Free energy of the spin-½ transverse-field Ising antiferromagnet on the edge-decorated cubic lattice with two types of bond at T = 3

The infinite edge-decorated cubic lattice has sites A, B, C and D in each cell (x,y,z). With a bare letter meaning cell 0, the bonds of type 1 are the translates of A–C, A–C(0,0,−1), B–C and B–C(−1,0,0); those of type 2 are the translates of C–D and C–D(0,−1,0). Each site has Pauli matrices X, Y, Z, and H is the sum of XᵢXⱼ over bonds of type 1, 2 XᵢXⱼ over bonds of type 2 and −2 Zᵢ over sites. Bound f = −T ln tr e^(−H/T) per site.

Bounds are rounded outwards (lower ones down, upper ones up). Gaps and their scale Δ come from the printed numbers, and Δ is rounded up.

Cover the lattice with copies of a tile of N sites. The product of their Gibbs states gives Nf ≤ −T ln tr e^(−H_tile/T) + ⟨cut bonds⟩ (Gibbs–Bogoliubov). For a lower bound, put bonds related by H's symmetries in one class, and divide each coupling in the tile by the share of its class that the tiles keep. H is then the mean of that tiling's symmetric images, and as f is concave in H, Nf is at least the scaled tile's free energy.

The tile 1 = A, 2 = B, 3 = C, 4 = D has these levels.
even number of ↓: the characteristic polynomial has the factor E⁶ − 84E⁴ + 576E² − 256, and the levels are −8.747, −2.647, −2, −0.691, 0.691, 2, 2.647, 8.747
odd number of ↓: the characteristic polynomial has the factor E⁴ − 64E² + 832, and the levels are −6.772, −2√5, −4.260, −2, 2, 4.260, 2√5, 6.772
With them unrounded, the trace is e^(2.92) + e^(2.26) + e^(1.49) + e^(1.42) + e^(0.88) + … ≈ 47.03, and the cut bonds average zero, so f ≤ −2.8880. Scaling 1–3, 2–3, 3–4 by 2 makes the trace e^(3.63) + e^(3.34) + e^(1.89) + e^(1.70) + e^(1.64) + … ≈ 91.98, so f ≥ −3.3912.

These are the bounds from the tiles found to keep the most squared coupling, with times that leave out that search.
N | bonds kept | f ≥ | f ≤ | time
4 | 3 of 6 | −3.3912 | −2.8880 | 0.01 s
8 | 7 of 12 | −3.2746 | −2.9512 | 0.04 s

Now order the sites by z, then y, then x, then letter. Give each a shield, a few earlier sites, and let h be its bonds to earlier sites plus its field. By strong subadditivity, f is at least the mean over sites of ⟨h⟩ − T[S(site and shield) − S(shield)]. Each term alone is at least −T ln λmax(R), where R is e^(−h/T) traced over the site.
A has the earlier neighbour C(0,0,−1), and R = 2.582. Its shield then grows by D(0,−1,0), C(−1,0,0), D(1,−1,0).
B has the earlier neighbour C(−1,0,0), and R = 2.582. Its shield then grows by D(0,−1,0), A, D(1,−1,0).
C has the earlier neighbours B, A, D(0,−1,0), and R has eigenvalues 2.461 (×2), 2.957 (×4), 4.665 (×2). Its shield then grows by D(1,−1,0).
D has the earlier neighbour C, and R = 2.957. Its shield then grows by C(0,1,−1), D(−1,0,0), C(0,2,−1).
So −(3/4) ln(2.582 × 2.582 × 4.665 × 2.957) gives f ≥ −3.40. The Markov entropy decomposition instead minimizes that mean over density matrices that agree wherever their images under H's symmetries overlap, with shields grown to k sites. Its gap to the best tiling's f ≤ −2.9512 is given relative to Δ = 1.02, the most that the best lower bound lets f lie below −T ln 2.
k | unknown averages | f ≥ | gap/Δ | time
1 | 47 | −3.1968 | 24% | 0.3 s
2 | 67 | −3.1371 | 18% | 0.2 s
3 | 189 | −3.1145 | 16% | 0.4 s
4 | 860 | −3.0973 | 14% | 4 s

These are some uncertified averages in the density matrices that attain those bounds, with a dash where none of them holds the sites.
average | k = 1 | k = 2 | k = 4
⟨XX⟩ on A, C | −0.453 | −0.377 | −0.316
⟨XX⟩ on C, D | −0.522 | −0.527 | −0.512
⟨Z⟩ on A | 0.523 | 0.531 | 0.546
⟨Z⟩ on C | 0.410 | 0.397 | 0.419
⟨Z⟩ on D | 0.448 | 0.473 | 0.475
⟨XX⟩ on A, D(0,−1,0) | 0.738 | 0.260 | 0.198
⟨XX⟩ on C(0,0,−1), D(0,−1,0) | – | −0.487 | −0.247
⟨XX⟩ on B, A | 0.741 | 0.749 | 0.154
⟨XX⟩ on C, C(0,1,−1) | – | 0.824 | 0.391

With translations as the only lattice symmetry, k = 3 gives −3.1250. For comparison, the high-temperature series −T ln 2 − (7/2)T⁻¹ + (73/12)T⁻³ is no bound. It is set beside the bounds on f here.
T | k = 3 ≥ | tiles ≤ | series
12 | −8.608 | −8.565 | −8.606
6 | −4.723 | −4.639 | −4.714
3 | −3.115 | −2.951 | −3.021
3/2 | −2.680 | −2.402 | −1.571
3/4 | −2.636 | −2.287 | 9.233